The one-dimensional exponential model of [Li–H–H]⁺

Four electrons on a continuous line repel by w(r) = exp(−r/3), in atomic units. Fixed nuclei of charges 3, 1 and 1 at x = −3.25, 0.75 and 3.25 attract each with v(x) = −3 exp(−|x + 3.25|/3) − exp(−|x − 0.75|/3) − exp(−|x − 3.25|/3). E is the lowest singlet, and E′ the lowest triplet. Nuclear repulsion is not included.

Bounds, including those on v, orbital energies and Onsager's cost, are rounded outwards (lower ones down, upper ones up). Gaps and the percentage recovered come from the printed numbers.

Cutting the line at ±14 with Neumann conditions can only lower E, and v ≥ −0.094 outside. With one, two, three or four electrons out there, their repulsion dropped and the rest bounded as below, the energy is at least −5.983 − 0.094 = −6.077, −4.615 − 2 × 0.094 = −4.803, −2.674 − 3 × 0.094 = −2.956 or −4 × 0.094 = −0.376. So a lower bound for |x| < 14 holds on the whole line, up to −6.077.

At the nuclei, v(−3.25) = −3 − exp(−4/3) − exp(−13/6) = −3.378, v(0.75) = −3 exp(−4/3) − 1 − exp(−5/6) = −2.225 and v(3.25) = −3 exp(−13/6) − exp(−5/6) − 1 = −1.778. Inside the cuts, orbitals 1 to 5 have energies of at least −2.674, −2.042, −1.764, −1.463, −1.200. Dropping w gives E ≥ −2 × 2.674 − 2 × 2.042 = −9.432.

Onsager: w is positive definite, so the four electrons with countercharges 1.9, 1 and 0.5 at −3.25, 0.75 and 3.25 have energy ≥ 0, self-terms included. In place of their repulsion, v becomes −1.1 exp(−|x + 3.25|/3) − 0.5 exp(−|x − 3.25|/3), at a cost of ½(4 + 1.9² + 1² + 0.5²)w(0) + 0.5w(2.5) + 1.9w(4) + 0.95w(6.5) ≤ 5.257. The new levels inside the cuts give E ≥ −2 × 0.804 − 2 × 0.490 − 5.257 = −7.845, recovering 60% of w's effect (about 2.64).

A preliminary trial state gives E ≤ −6.79. Bazley's inequality w ≥ P[P(w + c)⁻¹P]⁻¹P − c holds for any projection P and shift c > 0. If P keeps the orbital products with energy under the cutoff −6.79 + 6c, all others stay at or above −6.79, and a finite matrix gives the bound. Projected singly, the pairs in the orbitals (1,1,2,2), even or odd under exchange, would trade means for harmonic means:
pair | number | ⟨w⟩ | 1/⟨1/(w + 0.02)⟩ − 0.02
(1,1) even | 1 | 0.757 | 0.716
(1,2) odd | 3 | 0.486 − 0.050 ≈ 0.436 | 0.371
(1,2) even | 1 | 0.486 + 0.050 ≈ 0.536 | 0.425
(2,2) even | 1 | 0.580 | 0.448
First order is about −9.432 + 0.757 + 3 × 0.436 + 0.536 + 0.580 ≈ −6.251. The cutoff −6.67 keeps 102 singlets and gives −6.801. The best trial state's main configurations in the first eight orbitals have these uncertified weights.
orbitals | energy | in that matrix's lowest state | in the best trial state
(1,1,2,3) | −2 × 2.674 − 2.042 − 1.764 = −9.154 | 0.3251 | 0.3245
(1,1,2,2) | −2 × 2.674 − 2 × 2.042 = −9.432 | 0.2393 | 0.2396
(1,1,2,4) | −2 × 2.674 − 2.042 − 1.463 = −8.853 | 0.2370 | 0.2361
(1,1,2,5) | −2 × 2.674 − 2.042 − 1.200 = −8.590 | 0.0523 | 0.0516
(1,1,3,3) | −2 × 2.674 − 2 × 1.764 = −8.876 | 0.0323 | 0.0322
(1,1,3,4) | −2 × 2.674 − 1.764 − 1.463 = −8.575 | 0.0302 | 0.0301
(1,2,2,3) | −2.674 − 2 × 2.042 − 1.764 = −8.522 | 0.0215 | 0.0209
all others | – | 0.0623 | 0.0650

Rayleigh–Ritz with walls at ±14 gives upper bounds, and gaps are relative to w's effect, 2.64.
c | cutoff | Neumann states | lower | upper | gap | time
0.02 | −6.67 | 102 | −6.801 | −6.790 | 0.42% | 0.13 s
0.15 | −5.89 | 260 | −6.7964 | −6.7914 | 0.19% | 0.21 s
0.3 | −4.99 | 652 | −6.7945 | −6.7919 | 0.098% | 0.54 s
So −6.7945 ≤ E ≤ −6.7919. The trial state has ⟨Σw⟩ ≈ 2.21 and largest natural occupations 1.991, 1.862, 0.133, 0.010, with 2.09, 1.15 and 0.76 electrons nearest to x = −3.25, 0.75 and 3.25.

The same method encloses the other state.
state | bound without w (inside the cuts) | main orbitals and weight | lower | upper | minus E
lowest triplet | −9.154 | (1,1,2,4), 35% | −6.6838 | −6.6812 | [0.1081, 0.1133]

Moving the three nuclei gives:
spacings | nuclear repulsion | that plus E | E′ − E
3, 1.5 | w(1.5) + 3w(3) + 3w(4.5) = 2.3796 | [−5.2148, −5.2120] | [0.2473, 0.2538]
3.5, 2 | w(2) + 3w(3.5) + 3w(5.5) = 1.9273 | [−5.2344, −5.2317] | [0.1685, 0.1748]
4, 2.5 | w(2.5) + 3w(4) + 3w(6.5) = 1.56907 | [−5.2255, −5.2228] | [0.1081, 0.1133]
4.5, 3 | w(3) + 3w(4.5) + 3w(7.5) = 1.2835 | [−5.2066, −5.2026] | [0.0633, 0.0714]
5.5, 4 | w(4) + 3w(5.5) + 3w(9.5) = 0.8697 | [−5.1657, −5.1612] | [0.0168, 0.0258]
So along this path the total has a local minimum between (3, 1.5) and (4, 2.5).